# Completing a square for each off-diagonal term: 4 electrons in 3 orbitals of the azide ion

The azide ion (N₃⁻, SMILES [N-]=[N+]=[N-], with its heavy atoms numbered from the left). It lies along z. Bond lengths in Å: N1–N2, N2–N3 1.16. We keep 4 electrons in 3 localized RHF/6-31G orbitals, and freeze the other 18. Filled in the mean field: 1 = πy(N1–N2), 2 = πx(N2–N3). Empty: 3 = πx*(N1–N2–N3).

H = Σ h_pq E_pq + ½ Σ (pq|rs) (E_pq E_rs − δ_qr E_ps), where E_pq = a†_p↑ a_q↑ + a†_p↓ a_q↓. It is defined by these rounded integrals, in units of 10 millihartree, with h_pq = h_qp and (pq|rs) = (qp|rs) = (rs|pq). Any others are zero.
h11 = −143, h22 = −143, h33 = −114, h23 = 11
(11|11) = 54, (11|22) = 32, (11|33) = 44, (22|22) = 54, (22|33) = 47, (33|33) = 52
(13|13) = 1, (23|23) = 13
(11|23) = −9, (22|23) = 6, (33|23) = −4

Proved bounds are rounded outwards, the gaps between them come from the printed numbers, and a number after “at most” is rounded up. Means, estimates and other approximate numbers below are rounded one at a time, so a list of them can miss its exact total in the last digit, and one that shows as zero may just be small. The bounds and gains that are used to compare choices come from unrounded coefficients, so a proof with rounded ones can differ from them. Choices that are combined are tuned again together, so their gains do not simply add.

The aim is to bound the lowest energy E with two up and two down electrons from below, by using the Cauchy–Schwarz inequality to trade every term that moves electrons for terms that only count them.

## A trial state

H is small enough to diagonalize numerically, so we use the ground state and its energy to choose a short trial state, allowing up to nine configurations and 30 determinants in all. For an upper bound, mix these configurations, where |220⟩ means a†_1↑ a†_1↓ a†_2↑ a†_2↓ acting on the vacuum, and so on:
φ1 = |220⟩
φ2 = |202⟩
The determinant |220⟩ has the energy −2·143 − 2·143 + 54 + 54 + 4·32 = −336. By the Slater–Condon rules, the lower triangle of ⟨φi|H + 336|φj⟩ is
φ1: 0
φ2: 13, 102
Take ψ = 50 φ1 − 6 φ2. Then ⟨ψ|H + 336|ψ⟩ = −4128 and ⟨ψ|ψ⟩ = 2536, so E ≤ −336 − 4128/2536 ≤ −337.62.

## The terms to pay for

Write a1 = a_1↑ and b1 = a_1↓, x1 = a1†a1 and y1 = b1†b1 for their occupations, x1′ = 1 − x1, and so on. Let D be the part of H that is diagonal in these occupations. The ground state can be taken even or odd under reversing all spins. Then a term and its mirror image have the same mean, so we add their coefficients, and we average over each determinant and its mirror image. Measured from −336, D has the values
|220⟩ 0, |↑2↓⟩ 36, |2↑↓⟩ 45, |↑↓2⟩ 74, |022⟩ 90, |202⟩ 102

The amplitude of a single hop can depend on the other occupations. Wherever the hop can act, we can rewrite it by using x + x′ = 1 and the fixed numbers of electrons: the x′ add up to 1 and the y′ add up to 1. We choose the form whose pieces will be cheapest, which usually means factors that are rarely 1 in ψ:
a3†a2: 22 − 18 x1 − 18 y1 + 12 y2 − 8 y3 becomes 8 y1′ − 22 y2′ − 2 y3′

The rest of H is then Σ t (X + X†), with these terms.

| term | X | t | 2t ⟨X⟩ in ψ |
| --- | --- | --- | --- |
| 1 | a1†b3†b1a3 | 1 | 0.00 |
| 2 | a2†b3†b2a3 | 13 | 0.00 |
| 3 | a3†b3†b1a1 | 1 | 0.00 |
| 4 | a3†b3†b2a2 | 13 | −3.08 |
| 5 | y1′a3†a2 | 8 | 0.00 |
| 6 | y2′a3†a2 | −22 | 0.00 |
| 7 | y3′a3†a2 | −2 | 0.00 |

## Choosing how to factor each term

If X = ±A†B, and α and β are positive with αβ ≥ t², then
α A†A + β B†B + t (X + X†) = (αA ± tB)†(αA ± tB)/α + (β − t²/α) B†B ≥ 0.
So the term can be traded for −α A†A − β B†B, which is diagonal. In a state where these two have the means p and q, the best ratio is α/β = q/p, and the trade costs 2|t| √(pq). We want the factoring with the smallest pq, among those with at most two fermion operators in each factor. To estimate p and q, use ψ, adding 0.001 to the probability of every determinant, without normalizing again, so that none is free.

Term 2, a2†b3†b2a3:
(b3a2)†(b2a3): ⟨x2y3⟩ ≈ 0.004 and ⟨x3y2⟩ ≈ 0.004, which costs about 0.10
−(b2†a2)†(b3†a3): ⟨x2y2′⟩ ≈ 0.002 and ⟨x3y3′⟩ ≈ 0.002, which costs about 0.05
(a3†a2)†(b3†b2): ⟨x2x3′⟩ ≈ 0.989 and ⟨y2y3′⟩ ≈ 0.989, which costs about 25.71
(b2†b3)†(a2†a3): ⟨y2′y3⟩ ≈ 0.0172 and ⟨x2′x3⟩ ≈ 0.0172, which costs about 0.45
−(a3†b3)†(a2†b2): ⟨x3′y3⟩ ≈ 0.002 and ⟨x2′y2⟩ ≈ 0.002, which costs about 0.05
(a3†b2†)†(a2†b3†): ⟨x3′y2′⟩ ≈ 0.001 and ⟨x2′y3′⟩ ≈ 0.001, which costs about 0.03
Take (a3†b2†)†(a2†b3†).

Term 4, a3†b3†b2a2:
(b3a3)†(b2a2): ⟨x3y3⟩ ≈ 0.0182 and ⟨x2y2⟩ ≈ 0.9898, which costs about 3.49
−(b2†a3)†(b3†a2): ⟨x3y2′⟩ ≈ 0.0162 and ⟨x2y3′⟩ ≈ 0.9878, which costs about 3.29
(a2†a3)†(b3†b2): ⟨x2′x3⟩ ≈ 0.0172 and ⟨y2y3′⟩ ≈ 0.9888, which costs about 3.39
(b2†b3)†(a3†a2): ⟨y2′y3⟩ ≈ 0.0172 and ⟨x2x3′⟩ ≈ 0.9888, which costs about 3.39
−(a2†b3)†(a3†b2): ⟨x2′y3⟩ ≈ 0.0162 and ⟨x3′y2⟩ ≈ 0.9878, which costs about 3.29
(a2†b2†)†(a3†b3†): ⟨x2′y2′⟩ ≈ 0.0152 and ⟨x3′y3′⟩ ≈ 0.9868, which costs about 3.18
Take (a2†b2†)†(a3†b3†).

Term 5, y1′a3†a2:
(b1†a3)†(b1†a2): ⟨x3y1′⟩ ≈ 0.002 and ⟨x2y1′⟩ ≈ 0.002, which costs about 0.03
−(a2†b1†)†(a3†b1†): ⟨x2′y1′⟩ ≈ 0.001 and ⟨x3′y1′⟩ ≈ 0.001, which costs about 0.02
(y1′)†(a3†a2): ⟨y1′⟩ ≈ 0.003 and ⟨x2x3′⟩ ≈ 0.989, which costs about 0.87
(a2†a3)†(y1′): ⟨x2′x3⟩ ≈ 0.017 and ⟨y1′⟩ ≈ 0.003, which costs about 0.11
Take −(a2†b1†)†(a3†b1†).

Term 6, y2′a3†a2:
(b2†a3)†(b2†a2): ⟨x3y2′⟩ ≈ 0.016 and ⟨x2y2′⟩ ≈ 0.002, which costs about 0.25
−(a2†b2†)†(a3†b2†): ⟨x2′y2′⟩ ≈ 0.015 and ⟨x3′y2′⟩ ≈ 0.001, which costs about 0.17
(y2′)†(a3†a2): ⟨y2′⟩ ≈ 0.0172 and ⟨x2x3′⟩ ≈ 0.9888, which costs about 5.74
(a2†a3)†(y2′): ⟨x2′x3⟩ ≈ 0.0172 and ⟨y2′⟩ ≈ 0.0172, which costs about 0.76
Take −(a2†b2†)†(a3†b2†).

## Balancing the squares

Factor the other terms by the same rule. The bound will be the lowest value of what is left of D, so no determinant may be lowered too far. Each proof is tuned with a small margin for rounding and a slight preference for small α and β, which can lower its bound a little. With the ratios that suit ψ, |2↑↓⟩ would be left at about −42.3. Shifting the ratios numerically, to make the lowest value as high as possible, gives these.

| term | t | X | α A†A | β B†B | slack in ψ |
| --- | --- | --- | --- | --- | --- |
| 1 | 1 | (a3†b1†)†(a1†b3†) | x3′y1′ | x1′y3′ | 0.00 |
| 2 | 13 | (a3†b2†)†(a2†b3†) | 13 x3′y2′ | 13 x2′y3′ | 0.00 |
| 3 | 1 | (a1†b1†)†(a3†b3†) | 91 x1′y1′ | 0.02 x3′y3′ | 0.02 |
| 4 | 13 | (a2†b2†)†(a3†b3†) | 91.9 x2′y2′ | 1.84 x3′y3′ | 0.04 |
| 5 | 8 | −(a2†b1†)†(a3†b1†) | 8 x2′y1′ | 8 x3′y1′ | 0.00 |
| 6 | −22 | −(a2†b2†)†(a3†b2†) | 11.75 x2′y2′ | 41.2 x3′y2′ | 0.17 |
| 7 | −2 | −(a2†b3†)†(a3†b3†) | 26 x2′y3′ | 0.16 x3′y3′ | 0.16 |

What is left of D is
|220⟩ −2.02, |↑2↓⟩ 31, |2↑↓⟩ −1.6, |↑↓2⟩ 70, |022⟩ −1, |202⟩ −1.65
Its lowest value gives E ≥ −336 − 2.02 = −338.02. That is at most 0.40 below the upper bound. The slacks in the table account for 0.39, and determinants that are left above the lowest for 0.01.

## Looking for better squares

No ratios can do much better with these squares, because they can't rule out a mixture of determinants with about these probabilities, each including its mirror image, in which the terms lower the energy by as much as the squares allow:
|220⟩ 0.970, |2↑↓⟩ 0.011, |022⟩ 0.00011, |202⟩ 0.019
These are rounded, and any under 0.000001 are left out, so they may not add up to exactly 1.

A new square can help only if it rules that mixture out.
- Another factoring can help only if its pq is smaller for the mixture.
- Putting 1 = a†a + aa† between A† and B, for any spin orbital, gives factors with one more fermion operator, which lower fewer determinants.
- A square of two products lets its term lower the energy, whatever its sign in ψ. If the term doesn't really lower the energy, add a third product that cancels the other two on ψ. Its cross terms change other terms' coefficients.

For each term, we scan all the other factorings, and all the ways to insert 1 just once in its present factoring, to find which cost least for the mixture. We also scan the terms' factors for a third product that cancels well. The candidates are the most promising few of each kind, judged by their costs and by the terms' signs in ψ.

With the best unrounded ratios, the squares so far give about −337.99. Here are the candidates that the scan picks, with costs from the unrounded probabilities, and each with the rise from that when all the ratios are balanced again (computed, not proved).
1. Factor some of term 1 as −(b1†a1)†(b3†a3). Its cost for the mixture goes from 0.00 to 0.00. Rise: 0.00.
2. Factor some of term 2 as −(b2†a2)†(b3†a3). Its cost for the mixture goes from 0.14 to 0.14. Rise: 0.00.
3. Square a2†b2† + a3†b2† + 0.12 a3†b3† for term 6. That term's full cost for the mixture is 0.45, and it contributes 0.00 in ψ. Rise: 0.34.
We add them in turn, largest rise first, and keep up to four that each gain more than 0.03 plus 6% of the gap to the upper bound, both alone and on top of those already kept. If together they close less than 15% of that gap, we keep none.
Take candidate 3, for a bound of about −337.65.

We scan again, and try two candidates, but none raises the bound by as much as 0.01 (computed, not proved).

## The improved proof

With |A|² = A†A, subtract
22|a2†b2† + a3†b2† + 0.12 a3†b3†|², which takes 22 x2′y2′ + 22 x3′y2′ + 0.3168 x3′y3′ from D
That leaves t = 10.36 for term 4, t = 0 for term 6 and t = 0.64 for term 7.

| term | t | X | α A†A | β B†B | slack in ψ |
| --- | --- | --- | --- | --- | --- |
| 1 | 1 | (a3†b1†)†(a1†b3†) | x3′y1′ | x1′y3′ | 0.00 |
| 2 | 13 | (a3†b2†)†(a2†b3†) | 13 x3′y2′ | 13 x2′y3′ | 0.00 |
| 3 | 1 | (a1†b1†)†(a3†b3†) | 91 x1′y1′ | 0.02 x3′y3′ | 0.02 |
| 4 | 10.36 | (a2†b2†)†(a3†b3†) | 81.3 x2′y2′ | 1.33 x3′y3′ | 0.01 |
| 5 | 8 | −(a2†b1†)†(a3†b1†) | 8 x2′y1′ | 8 x3′y1′ | 0.00 |
| 7 | 0.64 | −(a2†b3†)†(a3†b3†) | 45 x2′y3′ | 0.01 x3′y3′ | 0.01 |

What is left of D is
|220⟩ −1.6768, |↑2↓⟩ 31, |2↑↓⟩ −1.5, |↑↓2⟩ 70, |022⟩ −1, |202⟩ −1.3
Its lowest value gives E ≥ −336 − 1.6768 = −337.6768. That is at most 0.06 below the upper bound. The slacks in the table account for 0.04, the squares of three products for 0.00, and determinants that are left above the lowest for 0.01. Rounding accounts for the remaining 0.01.

## Result

So, rounding outwards, −337.68 ≤ E ≤ −337.62 is proved for this Hamiltonian. The window is 0.06 wide (about 0.60 millihartree), against the 1.62 by which the upper bound lies below the lowest determinant. Diagonalizing in floating point gives E ≈ −337.65, which isn't part of the proof.

# The same method for 4 electrons in 3 orbitals of the azide ion with its N1–N2 and N2–N3 bonds stretched to 1.65 Å

The azide ion (N₃⁻, SMILES [N-]=[N+]=[N-], with its heavy atoms numbered from the left), with its N1–N2 and N2–N3 bonds stretched from 1.16 to 1.65 Å. It lies along z. We keep 4 electrons in 3 localized RHF/6-31G orbitals, and freeze the other 18. Filled in the mean field: 1 = πy(N1–N2), 2 = πx(N2–N3). Empty: 3 = πx*(N1–N2–N3).

H = Σ h_pq E_pq + ½ Σ (pq|rs) (E_pq E_rs − δ_qr E_ps), where E_pq = a†_p↑ a_q↑ + a†_p↓ a_q↓. It is defined by these rounded integrals, in units of 10 millihartree, with h_pq = h_qp and (pq|rs) = (qp|rs) = (rs|pq). Any others are zero.
h11 = −114, h22 = −114, h33 = −112, h23 = 7
(11|11) = 49, (11|22) = 24, (11|33) = 37, (22|22) = 49, (22|33) = 39, (33|33) = 47
(13|13) = 1, (23|23) = 13
(11|23) = −8, (22|23) = 9, (33|23) = −5

The aim is to bound the lowest energy E with two up and two down electrons from below, by using the Cauchy–Schwarz inequality to trade every term that moves electrons for terms that only count them.

## A trial state

H is small enough to diagonalize numerically, so we use the ground state and its energy to choose a short trial state, allowing up to nine configurations and 30 determinants in all. For an upper bound, mix these configurations, where |2↑↓⟩ means a†_1↑ a†_1↓ a†_2↑ a†_3↓ acting on the vacuum, and so on:
φ1 = |220⟩
φ2 = |202⟩
φ3 = |2↑↓⟩ − |2↓↑⟩
The determinant |220⟩ has the energy −2·114 − 2·114 + 49 + 49 + 4·24 = −262. By the Slater–Condon rules, the lower triangle of ⟨φi|H + 262|φj⟩ is
φ1: 0
φ2: 13, 52
φ3: 0, −28, 60
Take ψ = 50 φ1 − 15 φ2 − 6 φ3. Then ⟨ψ|H + 262|ψ⟩ = −10680 and ⟨ψ|ψ⟩ = 2797, so E ≤ −262 − 10680/2797 ≤ −265.81.

## The terms to pay for

The ground state can be taken even or odd under reversing all spins. Then a term and its mirror image have the same mean, so we add their coefficients, and we average over each determinant and its mirror image. Measured from −262, D has the values
|220⟩ 0, |↑2↓⟩ 7, |2↑↓⟩ 17, |↑↓2⟩ 19, |022⟩ 36, |202⟩ 52

The amplitude of a single hop can depend on the other occupations. Wherever the hop can act, we can rewrite it by using x + x′ = 1 and the fixed numbers of electrons: the x′ add up to 1 and the y′ add up to 1. We choose the form whose pieces will be cheapest, which usually means factors that are rarely 1 in ψ:
a3†a2: 14 − 16 x1 − 16 y1 + 18 y2 − 10 y3 becomes 6 y1′ − 28 y2′

The rest of H is then Σ t (X + X†), with these terms.

| term | X | t | 2t ⟨X⟩ in ψ |
| --- | --- | --- | --- |
| 1 | a1†b3†b1a3 | 1 | 0.00 |
| 2 | a2†b3†b2a3 | 13 | 0.33 |
| 3 | a3†b3†b1a1 | 1 | 0.00 |
| 4 | a3†b3†b2a2 | 13 | −6.97 |
| 5 | y1′a3†a2 | 6 | 0.00 |
| 6 | y2′a3†a2 | −28 | −1.80 |

## Choosing how to factor each term

Term 2, a2†b3†b2a3:
(b3a2)†(b2a3): ⟨x2y3⟩ ≈ 0.017 and ⟨x3y2⟩ ≈ 0.017, which costs about 0.44
−(b2†a2)†(b3†a3): ⟨x2y2′⟩ ≈ 0.015 and ⟨x3y3′⟩ ≈ 0.015, which costs about 0.39
(a3†a2)†(b3†b2): ⟨x2x3′⟩ ≈ 0.9097 and ⟨y2y3′⟩ ≈ 0.9097, which costs about 23.65
(b2†b3)†(a2†a3): ⟨y2′y3⟩ ≈ 0.096 and ⟨x2′x3⟩ ≈ 0.096, which costs about 2.50
−(a3†b3)†(a2†b2): ⟨x3′y3⟩ ≈ 0.015 and ⟨x2′y2⟩ ≈ 0.015, which costs about 0.39
(a3†b2†)†(a2†b3†): ⟨x3′y2′⟩ ≈ 0.014 and ⟨x2′y3′⟩ ≈ 0.014, which costs about 0.36
Take (a3†b2†)†(a2†b3†).

Term 4, a3†b3†b2a2:
(b3a3)†(b2a2): ⟨x3y3⟩ ≈ 0.0844 and ⟨x2y2⟩ ≈ 0.8978, which costs about 7.16
−(b2†a3)†(b3†a2): ⟨x3y2′⟩ ≈ 0.08244 and ⟨x2y3′⟩ ≈ 0.89581, which costs about 7.07
(a2†a3)†(b3†b2): ⟨x2′x3⟩ ≈ 0.0963 and ⟨y2y3′⟩ ≈ 0.9097, which costs about 7.70
(b2†b3)†(a3†a2): ⟨y2′y3⟩ ≈ 0.0963 and ⟨x2x3′⟩ ≈ 0.9097, which costs about 7.70
−(a2†b3)†(a3†b2): ⟨x2′y3⟩ ≈ 0.08244 and ⟨x3′y2⟩ ≈ 0.89581, which costs about 7.07
(a2†b2†)†(a3†b3†): ⟨x2′y2′⟩ ≈ 0.0814 and ⟨x3′y3′⟩ ≈ 0.8948, which costs about 7.02
Take (a2†b2†)†(a3†b3†).

Term 5, y1′a3†a2:
(b1†a3)†(b1†a2): ⟨x3y1′⟩ ≈ 0.002 and ⟨x2y1′⟩ ≈ 0.002, which costs about 0.02
−(a2†b1†)†(a3†b1†): ⟨x2′y1′⟩ ≈ 0.001 and ⟨x3′y1′⟩ ≈ 0.001, which costs about 0.01
(y1′)†(a3†a2): ⟨y1′⟩ ≈ 0.003 and ⟨x2x3′⟩ ≈ 0.910, which costs about 0.63
(a2†a3)†(y1′): ⟨x2′x3⟩ ≈ 0.096 and ⟨y1′⟩ ≈ 0.003, which costs about 0.20
Take −(a2†b1†)†(a3†b1†).

Term 6, y2′a3†a2:
(b2†a3)†(b2†a2): ⟨x3y2′⟩ ≈ 0.082 and ⟨x2y2′⟩ ≈ 0.015, which costs about 1.96
−(a2†b2†)†(a3†b2†): ⟨x2′y2′⟩ ≈ 0.0814 and ⟨x3′y2′⟩ ≈ 0.0139, which costs about 1.88
(y2′)†(a3†a2): ⟨y2′⟩ ≈ 0.09631 and ⟨x2x3′⟩ ≈ 0.90969, which costs about 16.58
(a2†a3)†(y2′): ⟨x2′x3⟩ ≈ 0.0963 and ⟨y2′⟩ ≈ 0.0963, which costs about 5.39
Take −(a2†b2†)†(a3†b2†).

## Balancing the squares

Factor the other terms by the same rule. With the ratios that suit ψ, |2↑↓⟩ would be left at about −29.9. Shifting the ratios numerically, to make the lowest value as high as possible, gives these.

| term | t | X | α A†A | β B†B | slack in ψ |
| --- | --- | --- | --- | --- | --- |
| 1 | 1 | (a3†b1†)†(a1†b3†) | x3′y1′ | x1′y3′ | 0.00 |
| 2 | 13 | (a3†b2†)†(a2†b3†) | 13 x3′y2′ | 13 x2′y3′ | 0.67 |
| 3 | 1 | (a1†b1†)†(a3†b3†) | 43 x1′y1′ | 0.03 x3′y3′ | 0.03 |
| 4 | 13 | (a2†b2†)†(a3†b3†) | 23.6 x2′y2′ | 7.17 x3′y3′ | 1.34 |
| 5 | 6 | −(a2†b1†)†(a3†b1†) | 6 x2′y1′ | 6 x3′y1′ | 0.00 |
| 6 | −28 | −(a2†b2†)†(a3†b2†) | 35.3 x2′y2′ | 22.21 x3′y2′ | 1.32 |

What is left of D is
|220⟩ −7.2, |↑2↓⟩ 3, |2↑↓⟩ −7.105, |↑↓2⟩ 16, |022⟩ −7, |202⟩ −6.9
Its lowest value gives E ≥ −262 − 7.2 = −269.2. That is at most 3.39 below the upper bound. The slacks in the table account for 3.36, and determinants that are left above the lowest for 0.03.

## Looking for better squares

No ratios can do much better with these squares, because they can't rule out a mixture of determinants with about these probabilities, each including its mirror image, in which the terms lower the energy by as much as the squares allow:
|220⟩ 0.446, |2↑↓⟩ 0.421, |022⟩ 0.00024, |202⟩ 0.133
These are rounded, and any under 0.000001 are left out, so they may not add up to exactly 1.

With the best unrounded ratios, the squares so far give about −269.11. Here are the candidates that the scan picks, with costs from the unrounded probabilities, and each with the rise from that when all the ratios are balanced again (computed, not proved).
1. Factor some of term 1 as −(b1†a1)†(b3†a3). Its cost for the mixture goes from 0.00 to 0.00. Rise: 0.00.
2. Factor some of term 2 as −(b2†a2)†(b3†a3). Its cost for the mixture goes from 5.47 to 5.47. Rise: 0.00.
3. Square a3†b2† + a2†b3† + 0.8 a2†b2† for term 2. That term's full cost for the mixture is 5.47, and it contributes 0.33 in ψ. Rise: 3.26.
4. Square a2†b2† + a3†b2† + 1.5 a2†b3† for term 6. That term's full cost for the mixture is 9.36, and it contributes −1.80 in ψ. Rise: 3.26.
Take candidate 3, for a bound of about −265.85.

We scan again, and try three candidates, but none raises the bound by as much as 0.01 (computed, not proved).

## The improved proof

With |A|² = A†A, subtract
13|a3†b2† + a2†b3† + 0.8 a2†b2†|², which takes 13 x3′y2′ + 13 x2′y3′ + 8.32 x2′y2′ from D
That leaves t = 0 for term 2 and t = −7.2 for term 6.

| term | t | X | α A†A | β B†B | slack in ψ |
| --- | --- | --- | --- | --- | --- |
| 1 | 1 | (a3†b1†)†(a1†b3†) | x3′y1′ | x1′y3′ | 0.00 |
| 3 | 1 | (a1†b1†)†(a3†b3†) | 39 x1′y1′ | 0.03 x3′y3′ | 0.03 |
| 4 | 13 | (a2†b2†)†(a3†b3†) | 44 x2′y2′ | 3.85 x3′y3′ | 0.01 |
| 5 | 6 | −(a2†b1†)†(a3†b1†) | 6 x2′y1′ | 6 x3′y1′ | 0.00 |
| 6 | −7.2 | −(a2†b2†)†(a3†b2†) | 3.33 x2′y2′ | 15.6 x3′y2′ | 0.01 |

What is left of D is
|220⟩ −3.88, |↑2↓⟩ 3, |2↑↓⟩ −3.8, |↑↓2⟩ 16, |022⟩ −3, |202⟩ −3.65
Its lowest value gives E ≥ −262 − 3.88 = −265.88. That is at most 0.07 below the upper bound. The slacks in the table account for 0.05, the squares of three products for 0.00, and determinants that are left above the lowest for 0.02.

## Result

So −265.88 ≤ E ≤ −265.81 is proved for this Hamiltonian. The window is 0.07 wide (about 0.70 millihartree), against the 3.81 by which the upper bound lies below the lowest determinant. Diagonalizing in floating point gives E ≈ −265.84, which isn't part of the proof.

# The same method for 4 electrons in 3 orbitals of the azide ion with its N1–N2 and N2–N3 bonds stretched to 2.00 Å

The azide ion (N₃⁻, SMILES [N-]=[N+]=[N-], with its heavy atoms numbered from the left), with its N1–N2 and N2–N3 bonds stretched from 1.16 to 2.00 Å. It lies along z. We keep 4 electrons in 3 localized RHF/6-31G orbitals, and freeze the other 18. Filled in the mean field: 1 = πy(N1–N2), 2 = πx(N2–N3). Empty: 3 = πx*(N1–N2–N3).

H = Σ h_pq E_pq + ½ Σ (pq|rs) (E_pq E_rs − δ_qr E_ps), where E_pq = a†_p↑ a_q↑ + a†_p↓ a_q↓. It is defined by these rounded integrals, in units of 10 millihartree, with h_pq = h_qp and (pq|rs) = (qp|rs) = (rs|pq). Any others are zero.
h11 = −102, h22 = −102, h33 = −102, h23 = 2
(11|11) = 52, (11|22) = 18, (11|33) = 32, (22|22) = 52, (22|33) = 34, (33|33) = 49
(13|13) = 1, (23|23) = 11
(11|23) = −6, (22|23) = 11, (33|23) = −8

The aim is to bound the lowest energy E with two up and two down electrons from below, by using the Cauchy–Schwarz inequality to trade every term that moves electrons for terms that only count them.

## A trial state

H is small enough to diagonalize numerically, so we use the ground state and its energy to choose a short trial state, allowing up to nine configurations and 30 determinants in all. For an upper bound, mix these configurations, where |2↑↓⟩ means a†_1↑ a†_1↓ a†_2↑ a†_3↓ acting on the vacuum, and so on:
φ1 = |220⟩
φ2 = |202⟩
φ3 = |2↑↓⟩ − |2↓↑⟩
The determinant |220⟩ has the energy −2·102 − 2·102 + 52 + 52 + 4·18 = −232. By the Slater–Condon rules, the lower triangle of ⟨φi|H + 232|φj⟩ is
φ1: 0
φ2: 11, 51
φ3: 2, −36, 40
Take ψ = 50 φ1 − 20 φ2 − 17 φ3. Then ⟨ψ|H + 232|ψ⟩ = −17920 and ⟨ψ|ψ⟩ = 3478, so E ≤ −232 − 17920/3478 ≤ −237.15.

## The terms to pay for

The ground state can be taken even or odd under reversing all spins. Then a term and its mirror image have the same mean, so we add their coefficients, and we average over each determinant and its mirror image. Measured from −232, D has the values
|220⟩ 0, |↑2↓⟩ 1, |2↑↓⟩ 9, |↑↓2⟩ 11, |022⟩ 39, |202⟩ 51

The amplitude of a single hop can depend on the other occupations. Wherever the hop can act, we can rewrite it by using x + x′ = 1 and the fixed numbers of electrons: the x′ add up to 1 and the y′ add up to 1. We choose the form whose pieces will be cheapest, which usually means factors that are rarely 1 in ψ:
a3†a2: 4 − 12 x1 − 12 y1 + 22 y2 − 16 y3 becomes −2 y1′ − 36 y2′ + 2 y3′

The rest of H is then Σ t (X + X†), with these terms.

| term | X | t | 2t ⟨X⟩ in ψ |
| --- | --- | --- | --- |
| 1 | a1†b3†b1a3 | 1 | 0.00 |
| 2 | a2†b3†b2a3 | 11 | 1.83 |
| 3 | a3†b3†b1a1 | 1 | 0.00 |
| 4 | a3†b3†b2a2 | 11 | −6.33 |
| 5 | y1′a3†a2 | −2 | 0.00 |
| 6 | y2′a3†a2 | −36 | −7.04 |
| 7 | y3′a3†a2 | 2 | −0.98 |

## Choosing how to factor each term

Term 3, a3†b3†b1a1:
(b3a3)†(b1a1): ⟨x3y3⟩ ≈ 0.119 and ⟨x1y1⟩ ≈ 1.004, which costs about 0.69
−(b1†a3)†(b3†a1): ⟨x3y1′⟩ ≈ 0.002 and ⟨x1y3′⟩ ≈ 0.804, which costs about 0.08
(a1†a3)†(b3†b1): ⟨x1′x3⟩ ≈ 0.003 and ⟨y1y3′⟩ ≈ 0.805, which costs about 0.10
(b1†b3)†(a3†a1): ⟨y1′y3⟩ ≈ 0.003 and ⟨x1x3′⟩ ≈ 0.805, which costs about 0.10
−(a1†b3)†(a3†b1): ⟨x1′y3⟩ ≈ 0.002 and ⟨x3′y1⟩ ≈ 0.804, which costs about 0.08
(a1†b1†)†(a3†b3†): ⟨x1′y1′⟩ ≈ 0.001 and ⟨x3′y3′⟩ ≈ 0.720, which costs about 0.05
Take (a1†b1†)†(a3†b3†).

Term 4, a3†b3†b2a2:
(b3a3)†(b2a2): ⟨x3y3⟩ ≈ 0.119 and ⟨x2y2⟩ ≈ 0.723, which costs about 6.45
−(b2†a3)†(b3†a2): ⟨x3y2′⟩ ≈ 0.117 and ⟨x2y3′⟩ ≈ 0.721, which costs about 6.39
(a2†a3)†(b3†b2): ⟨x2′x3⟩ ≈ 0.201 and ⟨y2y3′⟩ ≈ 0.805, which costs about 8.85
(b2†b3)†(a3†a2): ⟨y2′y3⟩ ≈ 0.201 and ⟨x2x3′⟩ ≈ 0.805, which costs about 8.85
−(a2†b3)†(a3†b2): ⟨x2′y3⟩ ≈ 0.117 and ⟨x3′y2⟩ ≈ 0.721, which costs about 6.39
(a2†b2†)†(a3†b3†): ⟨x2′y2′⟩ ≈ 0.116 and ⟨x3′y3′⟩ ≈ 0.720, which costs about 6.36
Take (a2†b2†)†(a3†b3†).

Term 5, y1′a3†a2:
(b1†a3)†(b1†a2): ⟨x3y1′⟩ ≈ 0.002 and ⟨x2y1′⟩ ≈ 0.002, which costs about 0.01
−(a2†b1†)†(a3†b1†): ⟨x2′y1′⟩ ≈ 0.001 and ⟨x3′y1′⟩ ≈ 0.001, which costs about 0.00
(y1′)†(a3†a2): ⟨y1′⟩ ≈ 0.003 and ⟨x2x3′⟩ ≈ 0.805, which costs about 0.20
(a2†a3)†(y1′): ⟨x2′x3⟩ ≈ 0.201 and ⟨y1′⟩ ≈ 0.003, which costs about 0.10
Take −(a2†b1†)†(a3†b1†).

Term 6, y2′a3†a2:
(b2†a3)†(b2†a2): ⟨x3y2′⟩ ≈ 0.117 and ⟨x2y2′⟩ ≈ 0.085, which costs about 7.18
−(a2†b2†)†(a3†b2†): ⟨x2′y2′⟩ ≈ 0.116 and ⟨x3′y2′⟩ ≈ 0.084, which costs about 7.11
(y2′)†(a3†a2): ⟨y2′⟩ ≈ 0.2011 and ⟨x2x3′⟩ ≈ 0.8049, which costs about 28.97
(a2†a3)†(y2′): ⟨x2′x3⟩ ≈ 0.2011 and ⟨y2′⟩ ≈ 0.2011, which costs about 14.48
Take −(a2†b2†)†(a3†b2†).

## Balancing the squares

Factor the other terms by the same rule. With the ratios that suit ψ, |2↑↓⟩ would be left at about −26.1. Shifting the ratios numerically, to make the lowest value as high as possible, gives these.

| term | t | X | α A†A | β B†B | slack in ψ |
| --- | --- | --- | --- | --- | --- |
| 1 | 1 | (a3†b1†)†(a1†b3†) | x3′y1′ | x1′y3′ | 0.00 |
| 2 | 11 | (a3†b2†)†(a2†b3†) | 11 x3′y2′ | 11 x2′y3′ | 3.66 |
| 3 | 1 | (a1†b1†)†(a3†b3†) | 37 x1′y1′ | 0.03 x3′y3′ | 0.02 |
| 4 | 11 | (a2†b2†)†(a3†b3†) | 10.71 x2′y2′ | 11.3 x3′y3′ | 3.03 |
| 5 | −2 | −(a2†b1†)†(a3†b1†) | 2 x2′y1′ | 2 x3′y1′ | 0.00 |
| 6 | −36 | −(a2†b2†)†(a3†b2†) | 54.6 x2′y2′ | 23.74 x3′y2′ | 1.21 |
| 7 | 2 | −(a2†b3†)†(a3†b3†) | 1.28 x2′y3′ | 3.13 x3′y3′ | 1.38 |

What is left of D is
|220⟩ −14.46, |↑2↓⟩ −1, |2↑↓⟩ −14.51, |↑↓2⟩ 10, |022⟩ 2, |202⟩ −14.31
Its lowest value gives E ≥ −232 − 14.51 = −246.51. That is at most 9.36 below the upper bound. The slacks in the table account for 9.30, and determinants that are left above the lowest for 0.06.

## Looking for better squares

No ratios can do much better with these squares, because they can't rule out a mixture of determinants with about these probabilities, each including its mirror image, in which the terms lower the energy by as much as the squares allow:
|220⟩ 0.144, |2↑↓⟩ 0.704, |022⟩ 0.000050, |202⟩ 0.152
These are rounded, and any under 0.000001 are left out, so they may not add up to exactly 1.

With the best unrounded ratios, the squares so far give about −246.47. Here are the candidates that the scan picks, with costs from the unrounded probabilities, and each with the rise from that when all the ratios are balanced again (computed, not proved).
1. Factor some of term 1 as −(b1†a1)†(b3†a3). Its cost for the mixture goes from 0.00 to 0.00. Rise: 0.00.
2. Factor some of term 2 as −(b2†a2)†(b3†a3). Its cost for the mixture goes from 7.75 to 7.75. Rise: 0.00.
3. Square a3†b2† + a2†b3† + 1.7 a2†b2† for term 2. That term's full cost for the mixture is 7.75, and it contributes 1.83 in ψ. Rise: 9.14.
4. Square a2†b2† + a3†b3† − 1.8 a2†b3† for term 4. That term's full cost for the mixture is 3.25, and it contributes −6.33 in ψ. Rise: 0.00.
5. Square a2†b2† + a3†b2† + 0.18 a2†b3† for term 6. That term's full cost for the mixture is 16.66, and it contributes −7.04 in ψ. Rise: 2.64.
Take candidate 3, for a bound of about −237.33.

What can't be ruled out now is a mixture of determinants with about these probabilities, each including its mirror image, in which the terms lower the energy by as much as the squares allow:
|220⟩ 0.733, |2↑↓⟩ 0.132, |022⟩ 0.00037, |202⟩ 0.134
These are rounded, and any under 0.000001 are left out, so they may not add up to exactly 1.

With the best unrounded ratios, the squares so far give about −237.33. Here are the candidates that the scan picks, with costs from the unrounded probabilities, and each with the rise from that when all the ratios are balanced again (computed, not proved).
1. Factor some of term 1 as −(b1†a1)†(b3†a3). Its cost for the mixture goes from 0.00 to 0.00. Rise: 0.00.
2. Factor some of term 2 as −(b2†a2)†(b3†a3). Its cost for the mixture goes from 1.46 to 1.46. Rise: 0.00.
3. Square a2†b2† + a3†b3† − 1.8 a2†b3† for term 4. That term's full cost for the mixture is 6.90, and it contributes −6.33 in ψ. Rise: 0.05.
4. Square a2†b2† + a3†b2† + 0.18 a2†b3† for term 6. That term's full cost for the mixture is 6.78, and it contributes −7.04 in ψ. Rise: 0.00.
5. Square a2†b3† − a3†b3† − 1.7 a2†b2† for term 7. That term's full cost for the mixture is 0.88, and it contributes −0.98 in ψ. Rise: 0.07.
Take candidate 5, for a bound of about −237.26.

We allow only two rounds, so we stop here.

## The improved proof

With |A|² = A†A, subtract
11|a3†b2† + a2†b3† + 1.7 a2†b2†|², which takes 11 x3′y2′ + 11 x2′y3′ + 31.79 x2′y2′ from D
0.8|a2†b3† − a3†b3† − 1.7 a2†b2†|², which takes 0.8 x2′y3′ + 0.8 x3′y3′ + 2.312 x2′y2′ from D
That leaves t = 0 for term 2, t = 9.64 for term 4, t = 0.04 for term 6 and t = 1.2 for term 7.

| term | t | X | α A†A | β B†B | slack in ψ |
| --- | --- | --- | --- | --- | --- |
| 1 | 1 | (a3†b1†)†(a1†b3†) | x3′y1′ | x1′y3′ | 0.00 |
| 3 | 1 | (a1†b1†)†(a3†b3†) | 44 x1′y1′ | 0.03 x3′y3′ | 0.02 |
| 4 | 9.64 | (a2†b2†)†(a3†b3†) | 22 x2′y2′ | 4.23 x3′y3′ | 0.03 |
| 5 | −2 | −(a2†b1†)†(a3†b1†) | 2 x2′y1′ | 2 x3′y1′ | 0.00 |
| 6 | 0.04 | −(a2†b2†)†(a3†b2†) | 0.02 x2′y2′ | 0.08 x3′y2′ | 0.02 |
| 7 | 1.2 | −(a2†b3†)†(a3†b3†) | 5.6 x2′y3′ | 0.26 x3′y3′ | 0.07 |

What is left of D is
|220⟩ −5.32, |↑2↓⟩ −1, |2↑↓⟩ −5.24, |↑↓2⟩ 10, |022⟩ −5, |202⟩ −5.122
Its lowest value gives E ≥ −232 − 5.32 = −237.32. That is at most 0.17 below the upper bound. The slacks in the table account for 0.14, the squares of three products for 0.00, and determinants that are left above the lowest for 0.04. Rounding accounts for the remaining −0.01.

## Result

So −237.32 ≤ E ≤ −237.15 is proved for this Hamiltonian. The window is 0.17 wide (about 1.7 millihartree), against the 5.15 by which the upper bound lies below the lowest determinant. Diagonalizing in floating point gives E ≈ −237.18, which isn't part of the proof.